C⁵⁺ beside a point charge of −1 at a separation of 0.5: a two-sided bound from Temple's inequality, and the terms that raise the lower bound

An electron moves around two fixed point charges on the z axis: A, of charge 6, at z = −0.25, and B, of charge −1, at z = 0.25. Its distances are a from A and b from B. E is the ground-state energy. In atomic units, without the constant Coulomb energy between A and B,
  H = −∇²/2 + V, with V = 1/b − 6/a.
The task is to bound E from both sides, without a basis set. Proved bounds are rounded outwards at each step, starting from unrounded values. The window and the final percentages come from the printed energies, and a number after “at most” is rounded up.

The configurations are |a − b| ≤ 0.5 ≤ a + b. Let c = (a² + b² − 0.25)/(2ab), the cosine of the angle between the directions to A and B. The lowest state is unique and has no nodes, so it is a function of a and b. With Δ = ∇²,
  |∇a|² = 1, |∇b|² = 1, ∇a·∇b = c, Δa = 2/a, Δb = 2/b.

Let E₁ be the next level among states of this form, or the start of their continuum if there is none. On these states (H − E)(H − E₁) ≥ 0, as no level lies between. For a trial state with mean ⟨H⟩ < E₁ and variance σ² = ⟨H²⟩ − ⟨H⟩², that gives
  ⟨H⟩ − σ²/(E₁ − ⟨H⟩) ≤ E ≤ ⟨H⟩ (Temple's inequality).
E₁ may be replaced by a proved lower bound that is still above ⟨H⟩, but not by a variational estimate, which is too high. So first bound E₁ from below.

Leaving out the nonnegative term 1/b can only lower each level. What is left is K = −∇²/2 − 6/a. This is hydrogen-like, with levels −18/n², and among all states with this angular momentum about the axis there is one with n = 1 below those with n = 2. This proves E₁ ≥ −4.5.

So use E₁ ≥ −4.5. Now take ψ = P exp(−S). For any function g,
  H(g exp(−S)) = (Wg + ∇S·∇g − Δg/2) exp(−S), with W = V + ΔS/2 − |∇S|²/2.
The variance is the mean square of Hψ/ψ − ⟨H⟩, the deviation of the local energy. Each round shows how much of it lies in a few regions, but chooses its term by scanning a fixed list of 19 terms for P and 3 for S, with S limited to three terms in all. A constant in a denominator is tried at two values, and the better is used. Terms are ranked by the lower bound that they give. The best term, one of the next four, the one with the lowest ⟨H⟩ and a few drawn at random are shortlisted and optimized more thoroughly, and the best of them is kept. A large variational calculation, which is no part of the proof, is done first to set the regions and the constants, to measure gains and to judge when to stop.
The tables below are only computed. Those of the shortlists use unrounded values, and leave out near-ties with the best. For each state that is kept, P is optimized again after S is rounded, and ⟨H⟩ and σ² are enclosed by quadrature with rigorous error bounds.

Start with S = 6.01a − 0.15b and P = 1. The local energy is
  W = 0.01/a + 0.85/b − 18.0713 + 0.9015c,
so its mean and variance follow from those of its terms, which are shown rounded:
  term | mean | covariances with the terms so far
  1/a | 5.9576 | 35.70
  1/b | 1.95083 | 0.170, 0.6208
  c | 0.34956 | −0.676, −0.2650, 0.2716
Then ⟨H⟩ ≈ −16.03839 and σ² ≤ 0.258. Temple's correction is at most 0.258/11.5 ≤ 0.0225, which proves −16.0609 ≤ E ≤ −16.0383.

Round 1. Of four regions, which may overlap, those with the most variance are:
  region | probability | share of σ² | mean deviation there
  b < 0.3 | 4% | 80% | 1.5
  a > 0.5 | 7% | 30% | within ±0.05
  c < −0.6 | 7% | 25% | −0.14
With S = αa + βb, some shortlisted terms for P have these values of ∇S·∇g − Δg/2:
  g = (a − b)²: −2(a − b)/a + 2(a − b)/b + 2(c − 1) + 2α(1 − c)(a − b) + 2β(a − b)(c − 1)
  g = b(a − b)²: −a²/b + 6a + 2b²/a − 9b − 2ac + 4bc + 2αab − 2αb² + βa² − 4βab + 3βb² + αa²c − 4αabc + 3αb²c + 2βabc − 2βb²c
  g = ab: −a/b − b/a − c + αb + βa + αac + βbc
  g = (a − b)³: −3(a − b)²/a + 3(a − b)²/b + 6(a − b)(c − 1) + 3α(1 − c)(a − b)² + 3β(a − b)²(c − 1)
With all the parameters optimized again for each shortlisted term:
  term | its coefficient | ⟨H⟩ | σ² | lower bound
  (a − b)² in P | −0.18 | −16.04261 | 0.0624 | −16.0480
  b(a − b)² in P | −0.20 | −16.04185 | 0.132 | −16.0533
  ab in P | 0.56 | −16.03776 | 0.140 | −16.0499
  (a − b)³ in P | 0.13 | −16.04092 | 0.181 | −16.0566
  (a − b)² in S | 0.19 | −16.04264 | 0.0592 | −16.0478
Keep (a − b)² in S. Rounded, S = 6.17a − 0.29b + 0.19(a − b)² and P = 1.
Then ⟨H⟩ ≈ −16.042641 and σ² ≤ 0.0594. Temple's correction is at most 0.0594/11.5 ≤ 0.00517, which proves −16.04782 ≤ E ≤ −16.04264.

Round 2. Of four regions, which may overlap, those with the most variance are:
  region | probability | share of σ² | mean deviation there
  b < 0.3 | 3% | 51% | −0.02
  a > 0.5 | 6% | 36% | −0.24
  c < −0.6 | 7% | 15% | −0.10
With S = αa + βb + γ(a − b)², some shortlisted terms for P have these values of ∇S·∇g − Δg/2:
  g = (a − b)³: −3(a − b)²/a + 3(a − b)²/b + 6(a − b)(c − 1) + 3α(1 − c)(a − b)² + 3β(a − b)²(c − 1) + 12γ(1 − c)(a − b)³
  g = 1/(a + b): 1/(a(a + b)²) + 1/(b(a + b)²) − α(1 + c)/(a + b)² − β(1 + c)/(a + b)² − 2(1 + c)/(a + b)³
  g = (a − b)⁴: −4(a − b)³/a + 4(a − b)³/b + 12(a − b)²(c − 1) + 4α(1 − c)(a − b)³ + 4β(a − b)³(c − 1) + 16γ(1 − c)(a − b)⁴
  g = 1/(0.5 + a + b): 1/(a(0.5 + a + b)²) + 1/(b(0.5 + a + b)²) − α(1 + c)/(0.5 + a + b)² − β(1 + c)/(0.5 + a + b)² − 2(1 + c)/(0.5 + a + b)³
With all the parameters optimized again for each shortlisted term:
  term | its coefficient | ⟨H⟩ | σ² | lower bound
  (a − b)³ in P | −0.20 | −16.042990 | 0.0224 | −16.04493
  1/(a + b) in P | 0.013 | −16.043465 | 0.0412 | −16.04703
  b(a − b)² in P | 0.26 | −16.042181 | 0.0447 | −16.04606
  (a − b)⁴ in P | 0.17 | −16.042874 | 0.0432 | −16.04661
  1/(0.5 + a + b) in P | 0.083 | −16.043491 | 0.0403 | −16.04699
Keep (a − b)³ in P, although 1/(0.5 + a + b) in P gives a lower ⟨H⟩. Rounded, S = 6.18a − 0.3b + 0.33(a − b)² and P = 1 − 0.2(a − b)³.
Then ⟨H⟩ ≈ −16.042987 and σ² ≤ 0.0225. Temple's correction is at most 0.0225/11.5 ≤ 0.00196, which proves −16.04495 ≤ E ≤ −16.04298.

Round 3. Of four regions, which may overlap, those with the most variance are:
  region | probability | share of σ² | mean deviation there
  a < 0.08 | 7% | 9% | 0.01
  b < 0.3 | 3% | 16% | −0.11
  a > 0.5 | 6% | 36% | −0.28
With S = αa + βb + γ(a − b)², some shortlisted terms for P have these values of ∇S·∇g − Δg/2:
  g = 1/(2 + a + b): 1/(a(2 + a + b)²) + 1/(b(2 + a + b)²) − α(1 + c)/(2 + a + b)² − β(1 + c)/(2 + a + b)² − 2(1 + c)/(2 + a + b)³
  g = (a + b)³: −3(a + b)²/a − 3(a + b)²/b − 6(1 + c)(a + b) + 3α(1 + c)(a + b)² + 3β(1 + c)(a + b)²
With all the parameters optimized again for each shortlisted term:
  term | its coefficient | ⟨H⟩ | σ² | lower bound
  1/(2 + a + b) in P | 1.5 | −16.043854 | 0.00584 | −16.04436
  b(a − b)² in P | no gain (meaning under about 1% of what is left to gain)
  1/(a + b) in P | 0.011 | −16.043769 | 0.00741 | −16.04441
  (a + b)³ in P | 0.016 | −16.043514 | 0.0115 | −16.04451
Keep 1/(2 + a + b) in P. Rounded, S = 6.04a − 0.44b + 0.32(a − b)² and P = 1 − 0.3(a − b)³ + 1.46/(2 + a + b).
Then ⟨H⟩ ≈ −16.0438587 and σ² ≤ 0.00586. Temple's correction is at most 0.00586/11.5 ≤ 5.10×10⁻⁴, which proves −16.044369 ≤ E ≤ −16.043858.

Round 4. Of four regions, which may overlap, those with the most variance are:
  region | probability | share of σ² | mean deviation there
  b < 0.3 | 3% | 74% | −0.14
  a > 0.5 | 7% | 36% | 0.02
  c < −0.6 | 7% | 22% | −0.01
With S = αa + βb + γ(a − b)², some shortlisted terms for P have these values of ∇S·∇g − Δg/2:
  g = (a − b)²: −2(a − b)/a + 2(a − b)/b + 2(c − 1) + 2α(1 − c)(a − b) + 2β(a − b)(c − 1) + 8γ(1 − c)(a − b)²
  g = b²: −3 + 2βb + 4γb(a − b)(c − 1) + 2αbc
  g = 1/(0.3 + b)²: 2/(b(0.3 + b)³) − 2β/(0.3 + b)³ + 4γ(1 − c)(a − b)/(0.3 + b)³ − 2αc/(0.3 + b)³ − 3/(0.3 + b)⁴
With all the parameters optimized again for each shortlisted term:
  term | its coefficient | ⟨H⟩ | σ² | lower bound
  (a − b)² in P | −0.85 | −16.0438237 | 0.00264 | −16.044052
  b² in P | no gain
  1/(0.3 + b)² in P | −0.0073 | −16.0438414 | 0.00418 | −16.044204
  (a − b)⁴ in P | −0.27 | −16.0438902 | 0.00124 | −16.043998
Keep (a − b)⁴ in P. Rounded, S = 6.02a − 0.433b + 0.31(a − b)² and P = 1 − 0.484(a − b)³ + 1.6/(2 + a + b) − 0.275(a − b)⁴.
Then ⟨H⟩ ≈ −16.0438861 and σ² ≤ 0.00131. Temple's correction is at most 0.00131/11.5 ≤ 1.14×10⁻⁴, which proves −16.044001 ≤ E ≤ −16.043886.

Round 5. Of four regions, which may overlap, those with the most variance are:
  region | probability | share of σ² | mean deviation there
  a < 0.08 | 7% | 13% | 0.026
  b < 0.3 | 3% | 43% | −0.02
  a > 0.5 | 7% | 33% | 0.024
With S = αa + βb + γ(a − b)², some shortlisted terms for P have these values of ∇S·∇g − Δg/2:
  g = b: −1/b + β + 2γ(a − b)(c − 1) + αc
  g = (a + b)²: −2(a + b)/a − 2(a + b)/b − 2(1 + c) + 2α(1 + c)(a + b) + 2β(1 + c)(a + b)
With all the parameters optimized again for each shortlisted term:
  term | its coefficient | ⟨H⟩ | σ² | lower bound
  1/(0.3 + b)² in P | −0.0027 | −16.0438918 | 9.93×10⁻⁴ | −16.043978
  b² in P | −0.052 | −16.0439022 | 9.64×10⁻⁴ | −16.043986
  b in P | 0.56 | −16.0439001 | 6.55×10⁻⁴ | −16.043957
  (a + b)² in P | 0.017 | −16.0438655 | 0.00148 | −16.043994
  (a − b)/(a + b) in P | −0.0072 | −16.0439043 | 8.14×10⁻⁴ | −16.043975
Keep b in P, although (a − b)/(a + b) in P gives a lower ⟨H⟩. Rounded, S = 6.03a − 0.1b + 0.29(a − b)² and P = 1 − 0.51(a − b)³ + 1.5/(2 + a + b) − 0.253(a − b)⁴ + 0.546b.
Then ⟨H⟩ ≈ −16.04390187 and σ² ≤ 6.44×10⁻⁴. Temple's correction is at most 6.44×10⁻⁴/11.5 ≤ 5.60×10⁻⁵, which proves −16.0439579 ≤ E ≤ −16.0439018.
The last table's best bound is within the search's tolerance of the large calculation's E, so stop here.

The window is 5.6×10⁻⁵ wide, at most 3.5×10⁻⁶ of the binding energy below the continuum at 0. The large variational calculation gives E ≈ −16.0439114 and E₁ ≤ −3.4 (computed). So 83% of the window lies below E, and a better bound on E₁ could cut Temple's correction by at most 9%.